Second-order bounds on the number of promoted electrons in GaS

GaS has a bond of 2.10 Å, with z pointing from Ga to S. Ĥ is the Coulomb Hamiltonian of 9 electrons (38 more are frozen) in 8 orbitals: 10σ² 11σ² 5π⁴ 12σ¹ of Hartree–Fock (ROHF) in cc-pVTZ, and the 3 virtual combinations closest to the STO-3G space. Its rounded integrals define a finite-basis problem, not the continuum one. Energies are in Eh, with totals counted from E(ROHF) = −2320.837 Eh. The spin-averaged Fock levels are 10σ −0.869 (81% on S), 11σ −0.473 (51% on Ga), 5π −0.347 (85% on S), 12σ −0.204 (75% on Ga), 6π 0.125 (85% on Ga) and 13σ 0.386 (57% on Ga). Percentages are uncertified weights of orbitals on atoms and, below, of vectors in excitations i → a of the ROHF determinant (only the largest are listed).

ψ is the lowest of 616 ²A₁ states (in C₂v), and A is the number of promoted electrons, the total occupation of the orbitals that ROHF leaves empty. Operators are projected on these states. Enclose ⟨A⟩ in ψ with a width quadratic in the error of the trial states φ: Ritz vectors in the Hartree–Fock determinant's Krylov spaces. A sharp floor under the second level may be used. Bounds are rounded outwards. Widths are taken from the printed bounds; other table entries, intermediate steps and diagnostics use unrounded values.

As exceptions, shares of the width and ratios quoted in the text come from the printed numbers. The bound s on the sine of φ's angle to ψ is rounded up.

The one-electron matrix of A has the rounded eigenvalues 0 (×5), 1 (×3). Filling the unrounded ones from either end with 5 up spins and 4 down spins gives A₋ = 0 ≤ A ≤ A₊ = 6. The second ²A₁ level (67% 11σ → 12σ), rounded down, is β = 0.079. A verified Cholesky factorization of Ĥ − β plus a rank-one term proves that only ψ lies below it (this step needs the whole matrix, and is not timed below). Let E and a be the means in φ, r = (Ĥ − E)φ, σ = ‖r‖ and f = (A − a)φ. By Temple and Eckart, the sine of φ's angle to ψ is at most s = σ/√(σ² + (β − E)²).

For x ⊥ φ, subtracting [Ĥ, |x⟩⟨φ| − |φ⟩⟨x|] from A leaves ⟨A⟩ unchanged since ψ is an eigenstate (the hypervirial theorem). In φ, the mean becomes a′ = a − 2⟨r, x⟩ and the spread ρ = ‖f − Kx‖, where K is Ĥ − E projected off φ. Splitting ψ along and across φ then puts ⟨A⟩ between a′ ∓ 2sρ + s²(A∓ − a′ ∓ 2σ‖x‖), and solving Kx ≈ f removes the term linear in s.

Krylov 12 has E = −0.0558 and σ = 0.002830, so s = 0.002830/√(0.002830² + 0.1348²) ≈ 0.0210. It has a = 0.12541, ‖f‖ = 0.4516 and ⟨r, f⟩ = −3.91×10⁻⁶. On f, K has mean 0.78620 and root mean square 0.85936, so the best multiple is x = (0.78620/0.85936²) f = 1.06 f, with ρ = 0.4516×√(1 − (0.78620/0.85936)²) ≈ 0.182. With x minimizing ρ among m vectors f, Kf, …:
m | ms | ρ | ‖x‖ | a′ | 2sρ | lower | upper
0 | – | 0.452 | 0 | 0.12541 | 0.0190 | 0.106 | 0.147
1 | 0.8 | 0.182 | 0.481 | 0.12542 | 0.00765 | 0.117 | 0.136
2 | 3 | 0.117 | 0.609 | 0.12553 | 0.00492 | 0.120 | 0.134
4 | 5 | 0.0662 | 0.745 | 0.12560 | 0.00278 | 0.1227 | 0.1310
8 | 7 | 0.0181 | 0.878 | 0.12575 | 0.000759 | 0.1249 | 0.1292
16 | 10 | 0.00131 | 0.915 | 0.12598 | 5.51×10⁻⁵ | 0.1258 | 0.1287
32 | 15 | 4.98×10⁻⁷ | 0.916 | 0.12598 | 2.09×10⁻⁸ | 0.1259 | 0.1286

At m = 16 the bounds are 0.12598 − 5.51×10⁻⁵ − 0.000441×(0.126 + 0.0052) and 0.12598 + 5.51×10⁻⁵ + 0.000441×(5.874 + 0.0052). The two terms in ρ are then 3.8% of the width, against 93% at m = 0. The last x is 38% 5π → 6π, 18% 5π² → 6π² and 10% 11σ 5π → 12σ 6π, and its largest contributions to a′ − a are 0.00046 (5π → 6π), 0.00021 (11σ → 12σ) and −7.7×10⁻⁵ (12σ → 13σ).

Diagonalization gives 0.12601, from which these errors are counted. Each row uses the first m within 15% of its best width (before clipping to A's range), and the last column divides its width by 0.126, the distance from ROHF's 0 to the uncertified true 0.126 (A₋ or A₊ marks a bound no better than that):
φ | dimension | σ | s | error of a | of the last a′ | width at m = 0 | m used | lower | upper | relative width
ROHF | 1 | 0.218 | 0.941 | −0.13 | −0.13 | 5.4 | 0 | A₋ | 5.4 | 43
Krylov 2 | 2 | 0.114 | 0.683 | −0.062 | −0.030 | 3.3 | 1 | A₋ | 3.1 | 25
Krylov 4 | 4 | 0.0488 | 0.347 | −0.018 | −0.0076 | 1.2 | 4 | 0.05 | 0.87 | 6.5
Krylov 6 | 6 | 0.0301 | 0.219 | −0.0070 | −0.0024 | 0.60 | 8 | 0.10 | 0.42 | 2.5
Krylov 8 | 8 | 0.0123 | 0.0913 | −0.0023 | −0.00046 | 0.22 | 8 | 0.119 | 0.178 | 0.47
Krylov 12 | 12 | 0.00283 | 0.0210 | −0.00060 | −2.6×10⁻⁵ | 0.041 | 16 | 0.1258 | 0.1287 | 0.023
Krylov 16 | 16 | 0.00113 | 0.00839 | −0.00015 | −2.1×10⁻⁶ | 0.016 | 16 | 0.12597 | 0.12644 | 0.0037

For ROHF the commutator gains less than 15%. From Krylov 2 to Krylov 16, s falls 81-fold, the plain width 210-fold and the corrected one 6600-fold. The largest changes of occupation from ROHF are 11σ −0.056, 5π −0.076, 12σ +0.011, 6π +0.096 and 13σ +0.030 (uncertified).

Changing Ga–S from 2.10 Å, with new orbitals, Krylov 16 gives:
Ga–S | ROHF | range | s | m | ρ | a′ | lower | upper
1.80 Å | 0 | [0, 6] | 0.0037 | 16 | 0.00071 | 0.094851 | 0.094844 | 0.094934
2.50 Å | 0 | [0, 6] | 0.025 | 16 | 0.0035 | 0.1373 | 0.1370 | 0.1410
2.80 Å | 0 | [0, 6] | 0.016 | 16 | 0.0028 | 0.1251 | 0.1249 | 0.1266
3.40 Å | 0 | [0, 6] | 0.019 | 16 | 0.0033 | 0.1125 | 0.1123 | 0.1147

So ⟨A⟩ is higher at 2.50 Å than at any other value shown.